A ground-state bootstrap for a spin-½ chain with XZX, ZZ and Z terms

Each site n ∈ ℤ has a spin ½, with Pauli matrices Xₙ, Yₙ, Zₙ, and

H = Σₙ [XₙZₙ₊₁Xₙ₊₂ + 0.5 ZₙZₙ₊₁ − 0.5 Zₙ].

Without a trial state, bound ⟨Zₙ⟩ and the energy per site, e, in every translation-invariant ground state.

Bounds are rounded outwards (lower ones down, upper ones up). Widths and percentages come from the printed bounds.

A ground state is stationary and no local operator A can lower its energy, so ⟨[H, A]⟩ = 0 and ⟨A†[H, A]⟩ ≥ 0. Here

[H, Xₙ] = 2i(−0.5Yₙ + 0.5Zₙ₋₁Yₙ + 0.5YₙZₙ₊₁ + Xₙ₋₁YₙXₙ₊₁),
[H, Yₙ] = 2i(0.5Xₙ − 0.5Zₙ₋₁Xₙ − 0.5XₙZₙ₊₁ + Xₙ₋₂Zₙ₋₁Zₙ − Xₙ₋₁XₙXₙ₊₁ + ZₙZₙ₊₁Xₙ₊₂),
[H, Zₙ] = 2i(−Xₙ₋₂Zₙ₋₁Yₙ − YₙZₙ₊₁Xₙ₊₂).

A semidefinite program over locally translation-invariant density matrices on four spins gives only ⟨Zₙ⟩ ≥ −1. Each line adds one equation, or the real part of one inequality, rescaled and with its strings translated to the origin. It was picked for its gain and brevity, from up to 12 violated ones tried at that step. Its value at the previous optimum and the program's new bound follow. Any last steps that gained almost nothing are left out.
- A = 2X₂ − 2Z₁X₂ − iZ₁Y₂: ⟨29Z₁ − 26Z₁Z₂ − 4Z₁Z₃ − 22X₁Z₂X₃ + 8Z₁Z₂Z₃ + 8X₁Z₂X₃Z₄⟩ ≥ 8 (was −67.00), and now ⟨Zₙ⟩ ≥ −0.479.
- A = 2X₁ − X₁Z₂ − iY₁Z₂: ⟨9Z₁ − 8Z₁Z₂ − 2Z₁Z₃ − 8X₁Z₂X₃ + 2Z₁Z₂Z₃ + 2Z₁X₂Z₃X₄⟩ ≥ 3 (was 2.77), and now ⟨Zₙ⟩ ≥ −0.471.

Starting afresh from ⟨Zₙ⟩ ≤ 1:
- A = X₁ + X₁Z₂: ⟨Z₁Z₂ + 2X₁Z₂X₃ + Z₁Z₂Z₃⟩ ≤ 0 (was 2.00), and now ⟨Zₙ⟩ ≤ 0.767.

Starting afresh from e ≤ 1.341:
- A = X₁X₂ + iX₁Y₂ − Y₁Y₂: ⟨7Z₁ − 5Z₁Z₂ + 2X₁X₃ − 2Z₁Z₃ − 6X₁Z₂X₃ + 2Z₁Z₂Z₃ + 2Z₁X₂Z₃X₄⟩ ≥ 2 (was −17.22), and now e ≤ 0.364.
- A = X₂ − 2iY₂ − 2iZ₁Y₂: ⟨3Z₁ + 10Z₁Z₂ + 24X₁X₃ + 4Z₁Z₃ + 50X₁Z₂X₃ + 8Z₁Z₂Z₃ + 16Z₁X₂Z₃X₄⟩ ≤ 0 (was 71.82), and now e ≤ 0.053.
- A = 2X₁X₂ + iX₁Y₂ + 2Y₁Y₂: ⟨Z₁ − 9Z₁Z₂ + 4X₁X₃ + 8Z₁Z₃ − 18X₁Z₂X₃ − 4Z₁X₂Z₃X₄⟩ ≥ 0 (was −14.16), and now e ≤ −0.018.

The state may be averaged over complex conjugation and over the Pauli strings that commute with H, which settles many equations. With the remaining ones that fit the window (for single strings A within it), and the inequalities of all A on k adjacent spins, the bounds are as follows. Widths are those of e, relative to the estimate |e| ≈ 1.07355 from the trial state below.

spins | k | equations | ⟨Zₙ⟩ | e | width / |e| | time
3 | 1 | 0 | −0.627 to 0.922 | −1.162 to 0.054 | 113% | 0.08 s
4 | 2 | 0 | −0.450 to 0.756 | −1.162 to −0.183 | 91% | 0.08 s
5 | 3 | 6 | 0.085 to 0.254 | −1.087 to −0.875 | 20% | 0.4 s
6 | 4 | 24 | 0.128 to 0.213 | −1.087 to −1.028 | 5.5% | 6 s

A matrix-product state of bond dimension 32 has ⟨Zₙ⟩ = 0.1657 and proves e ≤ −1.07355. On six spins:

conditions | ⟨Zₙ⟩
equations only | −0.941 to 0.741
equations, k = 1 | −0.379 to 0.673
equations, k = 2 | −0.276 to 0.595
equations, k = 3 | 0.099 to 0.240
equations, k = 4 | 0.128 to 0.213
e ≤ −1.07355 only | 0.111 to 0.307
equations, k = 4, e ≤ −1.07355 | 0.152 to 0.213

The interval from commutators, of width 0.085, is 2.3 times narrower than the one from the trial energy, of width 0.196. On six spins positivity alone gives e ≥ −1.087, and commutators add nothing to these digits. Without a trial state, the best bounds are 0.128 ≤ ⟨Zₙ⟩ ≤ 0.213 and −1.087 ≤ e ≤ −1.028. They come from the first table's row for six spins. The programs' certificates are not printed.